Two-electron density-matrix bounds for carbon disulfide (CS₂), (16e, 12o)

The model geometry is linear, with these bond lengths in Å: each C–S 1.56. H is the Coulomb Hamiltonian of 16 electrons in the 12 natural orbitals of a ¹Ag CASSCF/def2-SVP solution, with 11 inner orbitals (4 ag, 1 b₂g, 1 b₃g, 3 b₁u, 1 b₂u, 1 b₃u) kept full. This finite model is defined by its integrals in double precision, and its lower bounds say nothing about the continuum.

Orbitals (D2h labels; main atomic weights):
1 (b₁u): mainly s (σ); S 3s 81%, C 2p 14%
2 (ag): mainly s (σ); S 3s 88%, C 2s 12%
3 (ag): σ(C–S); S 3p 52%, C 2s 42%
4 (b₁u): σ(C–S); S 3p 54%, C 2p 43%
5 (b₂u), 6 (b₃u): π(C–S); S 3p 53%, C 2p 46%
7 (b₂g), 8 (b₃g): nonbonding π; S 3p 100%
9 (b₂u), 10 (b₃u): π*(C–S); C 2p 53%, S 3p 46%
11 (ag): σ*(C–S); S 3p 46%, C 2s 44%
12 (b₁u): σ*(C–S); S 3p 41%, C 2p 37%

The determinant Φ with occupations |222222220000⟩ lies at −832.6320 hartree. E is H's lowest singlet eigenvalue, in millihartree (mEh) from there, and −E will be called the correlation energy. How closely does each positivity condition bound E, and what does it forbid?

Energy bounds are rounded outwards (lower ones down, upper ones up). The gaps and percentages that follow come from the printed numbers, and are rounded down where marked ≥.

⟨H⟩ is linear in the one- and two-electron density matrices (the moments), so its minimum under conditions that every state obeys is a lower bound, here certified in interval arithmetic. The minimizing moments are called the optimum. With annihilators a, occupations n = a†a and their total N, ⟨B†B⟩ ≥ 0 for any linear combination B of monomials aa (D), a†a† (Q) or a†a (G). For aaa (T1) or a†aa (T2), the three-electron terms cancel in ⟨B†B + BB†⟩ ≥ 0. The moments are spin-invariant, and obey the sum rules ⟨X(N − 16)⟩ = ⟨XS_z⟩ = 0 for X = 1 or a†a. So the 16 electrons form 36 singlet and 84 triplet pairs, and the 8 holes 10 and 18. The 858 distinct moments fill blocks of these sizes.
operators | Ag | B₁g | B₂g | B₃g | Au | B₁u | B₂u | B₃u
D, Q, spin 0 | 20 | 5 | 9 | 9 | 4 | 13 | 9 | 9
D, Q, spin 1 | 8 | 5 | 9 | 9 | 4 | 13 | 9 | 9
G, spin 0 | 28 | 10 | 18 | 18 | 8 | 26 | 18 | 18
G, spin 1 | 28 | 10 | 18 | 18 | 8 | 26 | 18 | 18
T1, spin 1/2 | 89 | 54 | 71 | 71 | 54 | 89 | 72 | 72
T1, spin 3/2 | 28 | 27 | 30 | 30 | 27 | 28 | 25 | 25
T2, spin 1/2 | 270 | 162 | 214 | 214 | 162 | 270 | 218 | 218
T2, spin 3/2 | 117 | 81 | 101 | 101 | 81 | 117 | 97 | 97

H couples Φ by V = 122 mEh to a function with occupations |222222111100⟩ that lies Δ = 699 above it, so those two alone reach about Δ/2 − √(V² + Δ²/4) = −21. Full CI (9,189 ¹Ag functions) gives a state Ψ with the leading weights |222222220000⟩ 0.891, |222222111100⟩ 0.019, |222211221100⟩ 0.0088, |222222202000⟩ 0.0076, |222222020200⟩ 0.0076, |222202222000⟩ 0.0063 and occupations 1.997, 1.997, 1.975, 1.970, 1.962, 1.962, 1.952, 1.952, 0.088, 0.088, 0.034, 0.023. Ψ proves E ≤ −145.340 and is numerically exact, so a lower bound's gap to that is its own slack. Among cheaper upper bounds, CISD (95 functions) gives −127.1, CISDT (555 functions) gives −135.7 and CISDTQ (2,199 functions) gives −144.21.

In the ladder, Pauli caps each spin orbital at one electron. An eigenvalue is the least value of a condition's mean square over B with coefficients of norm 1, and the last column has those below −10⁻⁵ of the next two conditions, at each optimum.
conditions | E ≥ | gap | gap over −E | seconds | eigenvalues
D | −20870 | 20724.66 | 14259% | 0.2 | Q −6.5, G −52
D+Pauli | −14678 | 14532.66 | 9999% | 0.3 | Q −1.0, G −14
DQ | −1007 | 861.66 | 593% | 0.3 | G −2.0, T1 −0.36
DG | −215.0 | 69.66 | 48% | 0.4 | Q −0.12, T1 −0.10
DQG | −168.4 | 23.06 | 16% | 0.5 | T1 −0.0075, T2 −0.012
DQG+T1 | −162.67 | 17.33 | 12% | 1.3 | T2 −0.0084
DQG+T2 | −146.686 | 1.346 | 0.93% | 11 | –
DQG+T1+T2 | −146.686 | 1.346 | 0.93% | 13 | –

D alone lets orbital 2 [mainly s (σ)] hold 6.95 electrons, and Pauli closes 30% of the D gap.

The D+Pauli optimum violates Q, for example on orbitals 1 [mainly s (σ)] and 4 [σ(C–S)]. For B = a†₁↑a†₄↑, B†B = (1−n₁↑)(1−n₄↑) = 1 − n₁↑ − n₄↑ + n₁↑n₄↑ has the rounded mean 0.000 in Ψ, but −0.999 in that optimum. In all, Q closes 94% of the D+Pauli gap. Imposing this inequality alone gives E ≥ −14651, or 0.2% of the gain from Q. All of Q on these 2 orbitals gives E ≥ −14556, or 0.9% of that gain.

The DQ optimum violates G, for example on orbitals 5, 6 [π(C–S)] and 9, 10 [π*(C–S)]. Take B₁ = a†₅↑a₉↑ and B₂ = a†₆↓a₁₀↓.
rounded mean of | Ψ | DQ
B₁†B₁ = (1−n₅↑)n₉↑ = n₉↑ − n₅↑n₉↑ | 0.018 | −0.052
B₂†B₂ = (1−n₆↓)n₁₀↓ = n₁₀↓ − n₆↓n₁₀↓ | 0.018 | −0.052
B₁†B₂ = a†₉↑a₅↑a†₆↓a₁₀↓ = −a†₆↓a†₉↑a₁₀↓a₅↑ | −0.010 | 0.447
The last column's −0.052 for B₁ is already impossible, and the cross term makes it worse. For B = B₁ − B₂, ⟨B†B⟩ = −0.052 − 0.052 − 2×0.447 = −0.998, against 0.056 in Ψ. In all, G closes 97% of the DQ gap. Imposing this 2×2 block alone gives E ≥ −1000, or 0.8% of the gain from G. All of G on these 4 orbitals gives E ≥ −976, or 3.7% of that gain.

The DG optimum violates Q, for example on orbitals 7, 8 [nonbonding π]. For B = a†₇↑a†₈↑, B†B = (1−n₇↑)(1−n₈↑) = 1 − n₇↑ − n₈↑ + n₇↑n₈↑ has the mean 0.006 in Ψ, but −0.026 in that optimum. In all, Q closes 67% of the DG gap. Imposing this inequality alone gives E ≥ −213.9, or 2.4% of the gain from Q. All of Q on these 2 orbitals gives E ≥ −213.8, or 2.6% of that gain.

The DQG optimum violates T1, for example on orbitals 3, 4 [σ(C–S)] and 12 [σ*(C–S)]. For B = a₁₂↑a₄↑a₃↓ (braces are anticommutators), {B†, B} = n₃↓n₄↑n₁₂↑ + (1−n₃↓)(1−n₄↑)(1−n₁₂↑) = 1 − n₃↓ − n₄↑ − n₁₂↑ + n₃↓n₄↑ + n₃↓n₁₂↑ + n₄↑n₁₂↑ has the mean 0.0030 in Ψ, but −0.0014 in that optimum. In all, T1 closes 25% of the DQG gap. Imposing this inequality alone gains next to nothing. All of T1 on these 3 orbitals gains next to nothing.

The DQG optimum violates T2, for example on orbitals 3, 4 [σ(C–S)] and 11, 12 [σ*(C–S)]. Take B₁ = a†₁₁↓a₁₂↓a₃↑ and B₂ = a†₃↓a₄↓a₃↑.
rounded mean of | Ψ | DQG
{B₁†, B₁} = n₃↑(1−n₁₁↓)n₁₂↓ + (1−n₃↑)n₁₁↓(1−n₁₂↓) = n₁₁↓ − n₃↑n₁₁↓ + n₃↑n₁₂↓ − n₁₁↓n₁₂↓ | 0.0119 | 0.0114
{B₂†, B₂} = n₃↑(1−n₃↓)n₄↓ + (1−n₃↑)n₃↓(1−n₄↓) | 0.0097 | 0.0032
{B₁†, B₂} = [n₃↑ + (1−n₃↑)]a†₃↓a†₁₂↓a₁₁↓a₄↓ = a†₃↓a†₁₂↓a₁₁↓a₄↓ | 0.0076 | 0.0084
In the last column the cross term's size exceeds the Cauchy–Schwarz limit √(0.0114×0.0032) = 0.0060. For B = B₁ − 2B₂, ⟨B†B + BB†⟩ = 0.0114 + 4×0.0032 − 4×0.0084 = −0.0094, against 0.0203 in Ψ. In all, T2 closes 94% of the DQG gap. Imposing this 2×2 block alone gains next to nothing. All of T2 on these 4 orbitals gives E ≥ −167.3, or 5.1% of the gain from T2.

The DQG+T1 optimum violates T2, for example on orbitals 3, 4 [σ(C–S)], 5 [π(C–S)], 9 [π*(C–S)] and 11, 12 [σ*(C–S)]. Take B₁ = a†₅↓a₉↑a₃↑, B₂ = a†₃↓a₁₂↑a₄↑ and B₃ = a†₃↓a₁₁↑a₃↑, with {B₁†, B₂} = 0.
rounded mean of | Ψ | DQG+T1
{B₁†, B₁} = n₃↑(1−n₅↓)n₉↑ + (1−n₃↑)n₅↓(1−n₉↑) = n₅↓ − n₃↑n₅↓ + n₃↑n₉↑ − n₅↓n₉↑ | 0.0161 | 0.0185
{B₂†, B₂} = (1−n₃↓)n₄↑n₁₂↑ + n₃↓(1−n₄↑)(1−n₁₂↑) | 0.0064 | 0.0063
{B₃†, B₃} = n₃↑(1−n₃↓)n₁₁↑ + (1−n₃↑)n₃↓(1−n₁₁↑) | 0.0031 | 0.0007
{B₁†, B₃} = −[n₃↑ + (1−n₃↑)]a†₃↓a†₉↑a₁₁↑a₅↓ = −a†₃↓a†₉↑a₁₁↑a₅↓ | 0.0027 | 0.0043
{B₂†, B₃} = [(1−n₃↓) + n₃↓]a†₄↑a†₁₂↑a₁₁↑a₃↑ = a†₄↑a†₁₂↑a₁₁↑a₃↑ | 0.0027 | 0.0025
For B = B₁ + B₂ − 3B₃, the last column gives ⟨B†B + BB†⟩ = 0.0185 + 0.0063 + 9×0.0007 − 6×0.0043 − 6×0.0025 = −0.0097, against 0.0180 in Ψ. In all, T2 closes 92% of the DQG+T1 gap. Imposing this 3×3 block alone gives E ≥ −162.57, or 0.6% of the gain from T2. All of T2 on these 6 orbitals gives E ≥ −162.13, or 3.4% of that gain.

The optima's moments, here and above, are uncertified. In this selection, n with no arrow counts both spins, and S is an orbital's spin.
rounded mean of | Ψ | DQG+T1+T2 | DQG+T1 | DQG | DQ
n₁ | 1.997 | 1.997 | 1.994 | 1.995 | 1.938
n₂ | 1.997 | 1.997 | 1.995 | 1.996 | 1.942
n₃ | 1.975 | 1.974 | 1.971 | 1.966 | 1.583
n₄ | 1.970 | 1.969 | 1.968 | 1.966 | 1.539
n₅, n₆ | 1.962 | 1.961 | 1.954 | 1.952 | 1.403
n₇, n₈ | 1.952 | 1.951 | 1.941 | 1.941 | 1.715
n₉, n₁₀ | 0.088 | 0.090 | 0.106 | 0.109 | 0.865
n₁₁ | 0.034 | 0.035 | 0.042 | 0.042 | 0.540
n₁₂ | 0.023 | 0.024 | 0.028 | 0.030 | 0.491
a†₁₀↑a†₁₀↓a₇↓a₇↑ | −0.086 | −0.086 | −0.098 | −0.095 | −0.059
a†₉↑a†₉↓a₅↓a₅↑ | −0.080 | −0.081 | −0.092 | −0.094 | −0.099
a†₁₂↑a†₁₂↓a₄↓a₄↑ | −0.044 | −0.044 | −0.052 | −0.066 | −0.218
S₇·S₁₀ | −0.020 | −0.020 | −0.019 | −0.021 | 0.043
S₅·S₉ | −0.013 | −0.012 | −0.011 | −0.009 | 0.255

So −146.686 ≤ E ≤ −145.340. CISD provably holds at least 127.1/168.4 ≥ 75.4% of the correlation energy by DQG, and 127.1/146.686 ≥ 86.6% by DQG+T1+T2.